Weighted cluster bounds for the spinless t–V model on the biphenylene network at n = 1/2

Spinless fermions move on an infinite two-dimensional lattice with sites A, B, C, D, E and F in each cell. Each cell's bonds, with the far end's cell offset in brackets, are of four types:
  α (in hexagons): A–B, A–F, C–D, D–E, with t = 1
  β (in hexagons): B–C, E–F, with t = 1
  γ (between hexagons): D–A(1,0), with t = 1.5
  δ (between hexagons): B–F(0,1), C–E(0,1), with t = 1.5
Each site has three bonds.

  H = Σ_bonds [−t T_ij + V q_i q_j],

with T_ij = c†_i c_j + h.c. and q_i = n_i − ½. Here V = −1. There are n = 1/2 fermions per site, or 3 per cell, and e is the ground-state energy per site. How well do clusters of 2 to 14 sites bound e from below?

Bounds are rounded outwards (lower ones down, upper ones up). Unless stated otherwise, gaps and percentages come from the printed numbers.

Single bonds. First write H as a sum of two-site operators h.
  α, 4 per cell (1 = A, 2 = B): h = −T_12 − q_1 q_2. With N = 0 to 2 fermions the lowest levels are −0.25, −0.75 and −0.25.
  β, 2 per cell (1 = B, 2 = C): the same h as α.
  γ, 1 per cell (1 = D, 2 = A): h = −1.5 T_12 − q_1 q_2. The levels are −0.25, −1.25 and −0.25.
  δ, 2 per cell (1 = B, 2 = F): the same h as γ.
The minima add, so e ≥ [4 × (−0.75) + 2 × (−0.75) − 1.25 + 2 × (−1.25)]/6 = −1.3750.

Upper bounds come from trial states. Uncorrelated sites, filled at random, have energy 0. A Hartree–Fock state with about equal densities on equivalent sites gives e ≤ −0.7874. Separate strips holding 25/27 of the bonds, in matrix-product states of bond dimension 50, give e ≤ −0.7611. A gap is the distance from a lower bound to −0.7874, relative to the energy 0.7874 gained over the uncorrelated sites.

Anderson's clusters. Averaging a ground state over the lattice's symmetries keeps its energy and gives equivalent terms equal means. The equivalent sites are A ~ D and B ~ C ~ E ~ F. So if a cluster operator h has the same total coefficient, for each type of term, as one cell of H, then 6e = ⟨h⟩, which is at least the lowest level λ of h over all sectors of particle number. Particle–hole symmetry makes a chemical potential unnecessary. A cluster's means refer to the lowest state of h, or to a mixture if there are several. Several clusters (I, II, …) may share h, and then their λ add. In equal sharing, each of them counts once for every symmetric copy that it has per cell. The table gives the lower bound on e when each total is shared equally, and when the shares are optimized. Sites are named by position, so B10 is site B of cell (1,0).
row | sites | shape | bonds | largest sector | equal weights | optimized | gap | seconds
(a) | B00 C00 E01; C00 D00 A10; A00 B00 F01 | path; path; path | 1β 1δ; 1α 1γ; 1α 1δ | 3 | −1.0645 | −1.0645 | 35% | <0.1
(b) | A00 B00 C00 F01; C00 D00 E00 A10 | star; star | 1α 1β 1δ; 2α 1γ | 6 | −0.9357 | −0.9357 | 19% | <0.1
(c) | B00 C00 D00 E01 A10; C00 D00 E00 E01 A10 | tree; tree | 1α 1β 1γ 1δ; 2α 1γ 1δ | 10 | −0.9862 | −0.9243 | 17% | <0.1
(d) | B00 C00 D00 E00 E01 A10 | tree | 2α 1β 1γ 1δ | 20 | −0.9422 | −0.9209 | 17% | <0.1
(e) | B00 C00 D00 E00 E01 F01 A10 | 4-ring, three dangling sites | 2α 2β 1γ 2δ | 35 | −0.8736 | −0.8599 | 9.2% | 0.1
(f) | B00 C00 C01 D01 E01 F01 E02 A11 | 4-ring, four dangling sites | 2α 2β 1γ 3δ | 70 | −0.8938 | −0.8589 | 9.1% | 0.2
(g) | A00 B00 C00 D00 E00 E01 F01 A10 | 4-ring, four dangling sites | 3α 2β 1γ 2δ | 70 | −0.8869 | −0.8597 | 9.2% | 0.2
(h) | A00 B00 C00 D00 E00 F00 E01 F01 A10 | 4-ring, 6-ring, one dangling site | 4α 3β 1γ 2δ | 126 | −0.9243 | −0.8594 | 9.1% | 0.3
(i) | A00 B00 C00 D00 E00 D01 E01 F01 A10 | 4-ring, five dangling sites | 4α 2β 1γ 2δ | 126 | −0.8734 | −0.8532 | 8.4% | 0.3
(j) | B00 C00 B01 C01 D01 E01 F01 E02 F02 A11 | two 4-rings, one dangling site | 2α 4β 1γ 4δ | 252 | −0.8664 | −0.8526 | 8.3% | 0.3
(k) | A00 B00 C00 D00 E00 A01 D01 E01 F01 A10 | 4-ring, six dangling sites | 5α 2β 1γ 2δ | 252 | −0.8827 | −0.8501 | 8.0% | 0.3
(l) | D01 B10 C10 A11 B11 C11 D11 E11 F11 E12 F12 A21 | two 4-rings, 6-ring, two dangling sites | 4α 4β 2γ 4δ | 924 | −0.8512 | −0.8480 | 7.7% | 0.4
(m) | D01 D02 B10 C10 A11 B11 C11 D11 E11 F11 A12 E12 F12 A21 | two 4-rings, 6-ring, four dangling sites | 5α 4β 3γ 4δ | 3432 | −0.8580 | −0.8416 | 6.9% | 12
(n) | D01 A10 B10 C10 D10 A11 B11 C11 D11 E11 F11 E12 F12 A21 | two 4-rings, 6-ring, four dangling sites | 6α 4β 2γ 4δ | 3432 | −0.8697 | −0.8405 | 6.7% | 4
With equal weights (c), (d), (f), (g), (h), (k), (m) and (n) each lose to some smaller cluster. Optimized, (k) with 10 sites beats every equal-weight row. At equal size, optimized (i) beats (h) and (k) beats (j) despite having fewer bonds.

Number the sites as listed, from 1. Row (c) has bonds α 23, β 12, γ 35, δ 24 in I and α 12 23, γ 25, δ 14 in II. Its optimized weights round to
  h on I = −2.04 T_23 − 2 T_12 − 0.42 T_35 − 2.74 T_24 − 1.99 q_2 q_3 − 2 q_1 q_2 − 0.83 q_3 q_5 − 1.45 q_2 q_4.
  h on II = −0.99 T_12 − 0.97 T_23 − 1.08 T_25 − 0.26 T_14 − q_1 q_2 − 1.01 q_2 q_3 − 0.17 q_2 q_5 − 0.55 q_1 q_4.
With 0, 1, 2, … fermions the lowest levels are about −1.57, −3.795, −3.798, −3.798, −3.795, −1.57 on I; −0.68, −1.750, −1.747, −1.747, −1.750, −0.68 on II. The proved minima give e ≥ [−3.7984 − 1.7500]/6 ≥ −0.9248. A separate certificate, not shown, has less rounded coefficients, and its own minima over all particle numbers give −0.9243.

Row (d) has bonds α 23 34, β 12, γ 36, δ 25. Its optimized weights round to
  h = −2.92 T_23 − 1.08 T_34 − 2 T_12 − 1.5 T_36 − 3 T_25 − 2.67 q_2 q_3 − 1.33 q_3 q_4 − 2 q_1 q_2 − q_3 q_6 − 2 q_2 q_5.
The levels are about −2.25, −4.78, −5.525, −5.516, −5.525, −4.78, −2.25. The proved minimum gives e ≥ −5.5250/6 ≥ −0.9209.

Row (i) has bonds α 12 34 45 67, β 23 78, γ 49, δ 28 37. In its certificate, h is the sum over rows of the coefficient times the average of the operators.
operators | equal share | mean at equal shares (uncertified) | optimized coefficient, rounded
T_ij on α bonds, total −4:
  T_12 | 1/4 | 0.61 | −0.18
  T_34 | 1/4 | 0.37 | −2.17
  T_45 | 1/4 | 0.50 | −1.15
  T_67 | 1/4 | 0.62 | −0.5
T_ij on β bonds, total −2:
  T_23 | 1/2 | 0.27 | −1.13
  T_78 | 1/2 | 0.32 | −0.87
T_ij on δ bonds, total −3:
  T_28 | 1/2 | 0.65 | −0.83
  T_37 | 1/2 | 0.59 | −2.17
q_i q_j on α bonds, total −4:
  q_1 q_2 | 1/4 | −0.07 | −0.04
  q_3 q_4 | 1/4 | −0.004 | −2.29
  q_4 q_5 | 1/4 | −0.03 | −1
  q_6 q_7 | 1/4 | −0.07 | −0.67
q_i q_j on β bonds, total −2:
  q_2 q_3 | 1/2 | 0.01 | −1.27
  q_7 q_8 | 1/2 | 0.01 | −0.73
q_i q_j on δ bonds, total −2:
  q_2 q_8 | 1/2 | −0.09 | −0.32
  q_3 q_7 | 1/2 | −0.07 | −1.68
The terms that leave no choice add −1.5 T_49 − q_4 q_9.
The levels are about −2.25, −4.05, −4.95, −5.119, −5.103, −5.103, −5.119, −4.95, −4.05, −2.25. The proved minimum gives e ≥ −5.1190/6 ≥ −0.8532. Equal weights let ⟨T_67⟩ exceed ⟨T_34⟩ by 0.25, and the optimum brings both to about 0.50.

Reweighting (i) gains 0.0202, or 23% of its gap at equal weights. By the unrounded bounds of separate runs, reweighting only T_ij gives 84% of that gain and only q_i q_j gives 36%.

The gap 0.0658 of (i) splits among the terms of H by the difference of their uncertified means:
term | coefficient per site | mean in the bound | in the best trial state | part of the gap
T_ij on α bonds | −2/3 | 0.495 | 0.440 | 0.037
T_ij on β bonds | −1/3 | 0.276 | 0.263 | 0.004
T_ij on γ bonds | −0.25 | 0.649 | 0.642 | 0.002
T_ij on δ bonds | −0.5 | 0.667 | 0.679 | −0.006
q_i q_j on α bonds | −2/3 | −0.034 | −0.048 | 0.009
q_i q_j on β bonds | −1/3 | 0.012 | −0.017 | 0.010
q_i q_j on γ bonds | −1/6 | −0.087 | −0.103 | 0.003
q_i q_j on δ bonds | −1/3 | −0.095 | −0.115 | 0.007

Result: −0.8405 ≤ e ≤ −0.7874, a gap of 6.7%. The lower bound comes from row (n), by a separate certificate that is not shown.